Seven quantum particles joined as a network of 17 bonds: bounds from springs

Seven distinguishable particles of mass 1 move in the three-dimensional continuum at zero total momentum. They are bonded along 12, 14, 15, 16, 17, 24, 26, 27, 35, 36, 37, 45, 46, 47, 56, 57, 67, and H = Σpᵢ²/2mᵢ + Σ_bonds v(r), with ħ = 1. Bound the ground-state energy E for v = ln r and v = r³.

Bounds are rounded outwards (lower ones down, upper ones up), and the constants in their formulas in the safe direction. Percentages come from the printed numbers.

If the kinetic energy is at least Σap², with each p conjugate to its bond, then E is at least the sum of the lowest levels e(a) of ap² + v. The naive split divides each particle's 1/2m equally among its bonds. Any springs kr²/2 on the bonds give a split that wastes nothing: if their ground state has ⟨r²⟩ = (3/2)D on a bond, then a = kD²/2 and p = Σₗ⟨rₗ·r⟩pₗ/⟨r²⟩ (optimized Hall–Post). In the tables D, a and e are rounded down in turn, and sums count each bond of a row. For k = 1 the normal modes' z = ω² solve (z − 6)(z − 7)²(z³ − 14z² + 62z − 86) = 0, and are 2.83, 4.69, 6, 6.48, 7, 7, so Σω = ΣD ≈ 14.13.
bonds | naive a | D | a
12, 24 | 1/10 + 1/8 = 9/40 | 0.861633 | 0.371205
14 | 1/10 + 1/10 = 1/5 | 0.816496 | 0.333332
15, 45 | 1/10 + 1/10 = 1/5 | 0.830595 | 0.344944
16, 17, 46, 47 | 1/10 + 1/12 = 11/60 | 0.792781 | 0.314250
26, 27 | 1/8 + 1/12 = 5/24 | 0.840513 | 0.353231
35 | 1/6 + 1/10 = 4/15 | 0.927356 | 0.429994
36, 37 | 1/6 + 1/12 = 1/4 | 0.907533 | 0.411808
56, 57 | 1/10 + 1/12 = 11/60 | 0.791484 | 0.313223
67 | 1/12 + 1/12 = 1/6 | 0.755928 | 0.285713

For v = ln r, scaling gives e(a) ≥ 1.04433 + (ln a)/2. The best springs obey k ∝ 1/D, solved by iteration (0.06 s) and rounded.
bond | naive e | e at k = 1 | tuned k | D | a | e
12 (×2) | 0.2985 | 0.5488 | 0.86 | 0.91576 | 0.36060 | 0.5343
14 | 0.2396 | 0.4950 | 0.92 | 0.85280 | 0.33454 | 0.4968
15 (×2) | 0.2396 | 0.5121 | 0.9 | 0.87266 | 0.34269 | 0.5088
16 (×4) | 0.1961 | 0.4655 | 0.95 | 0.82467 | 0.32303 | 0.4793
26 (×2) | 0.2600 | 0.5240 | 0.88 | 0.89050 | 0.34891 | 0.5178
35 | 0.3834 | 0.6223 | 0.76 | 1.03341 | 0.40581 | 0.5933
36 (×2) | 0.3511 | 0.6007 | 0.78 | 1.00526 | 0.39411 | 0.5787
56 (×2) | 0.1961 | 0.4639 | 0.94 | 0.83070 | 0.32432 | 0.4813
67 | 0.1484 | 0.4179 | 1 | 0.78446 | 0.30768 | 0.4549
Summing over bonds gives E ≥ 4.2464 (naive), 8.6962 (k = 1) and 8.7040 (tuned k). Parabolas α + 0.723 kr²/2 that touch v lie above it, so envelope theory gives Σα + (3/2)Σω ≤ −4.7672 + 19.9971 × √0.723, and E ≤ 12.2363. A Gaussian with variances sD has ⟨H⟩ ≤ 4.9993/s + 8.5 ln s + 5.1115, so E ≤ 9.1000 at s = 0.588. Write it as exp(−ρ²/4s). Any function of this hyperradius ρ sees at most −1.1110∇² + 17 ln ρ − 18.975 in 18 dimensions, the operator that reproduces those terms, so E ≤ 9.0227.
Thus 8.7040 ≤ E ≤ 9.0227. Relative to ⟨T⟩ = 8.5, the three splits fall short by 56%, 3.8% and 3.7%, and the envelope misses by 38%. Tuning the springs closes 2% of the gap left at k = 1.

For v = r³, scaling gives e(a) ≥ 3.45056 a^(3/5). The best springs obey k ∝ √D, solved by iteration (0.07 s) and rounded.
bond | naive e | e at k = 1 | tuned k | D | a | e
12 (×2) | 1.409 | 1.90396 | 0.97 | 0.880039 | 0.375617 | 1.91750
14 | 1.313 | 1.78490 | 0.95 | 0.839181 | 0.334506 | 1.78867
15 (×2) | 1.313 | 1.82195 | 0.95 | 0.853351 | 0.345898 | 1.82498
16 (×4) | 1.246 | 1.72287 | 0.93 | 0.817338 | 0.310639 | 1.71097
26 (×2) | 1.346 | 1.84809 | 0.96 | 0.860285 | 0.355243 | 1.85440
35 | 1.561 | 2.07953 | 1 | 0.936378 | 0.438401 | 2.10383
36 (×2) | 1.501 | 2.02631 | 0.99 | 0.918588 | 0.417682 | 2.04360
56 (×2) | 1.246 | 1.71949 | 0.93 | 0.814540 | 0.308516 | 1.70394
67 | 1.177 | 1.62722 | 0.91 | 0.780868 | 0.277438 | 1.59878
Summing over bonds gives E ≥ 22.665 (naive), 31.02273 (k = 1) and 31.02400 (tuned k). Parabolas α + 2.76 kr²/2 that touch v lie below it, so envelope theory gives Σα + (3/2)Σω ≥ −5.719 + 20.698 × √2.76, and E ≥ 28.667. A Gaussian with variances sD has ⟨H⟩ ≤ 5.17461/s + 85.3755 s^(3/2), so E ≤ 31.128 at s = 0.277. Functions of its hyperradius see at most −1.14992∇² + 1.07393 ρ³ in 18 dimensions, so E ≤ 31.102.
Thus 31.02400 ≤ E ≤ 31.102. Relative to the best upper bound, the three splits fall short by 27%, 0.25% and 0.25%, and the envelope misses by 7.8%. Tuning the springs closes 2% of the gap left at k = 1.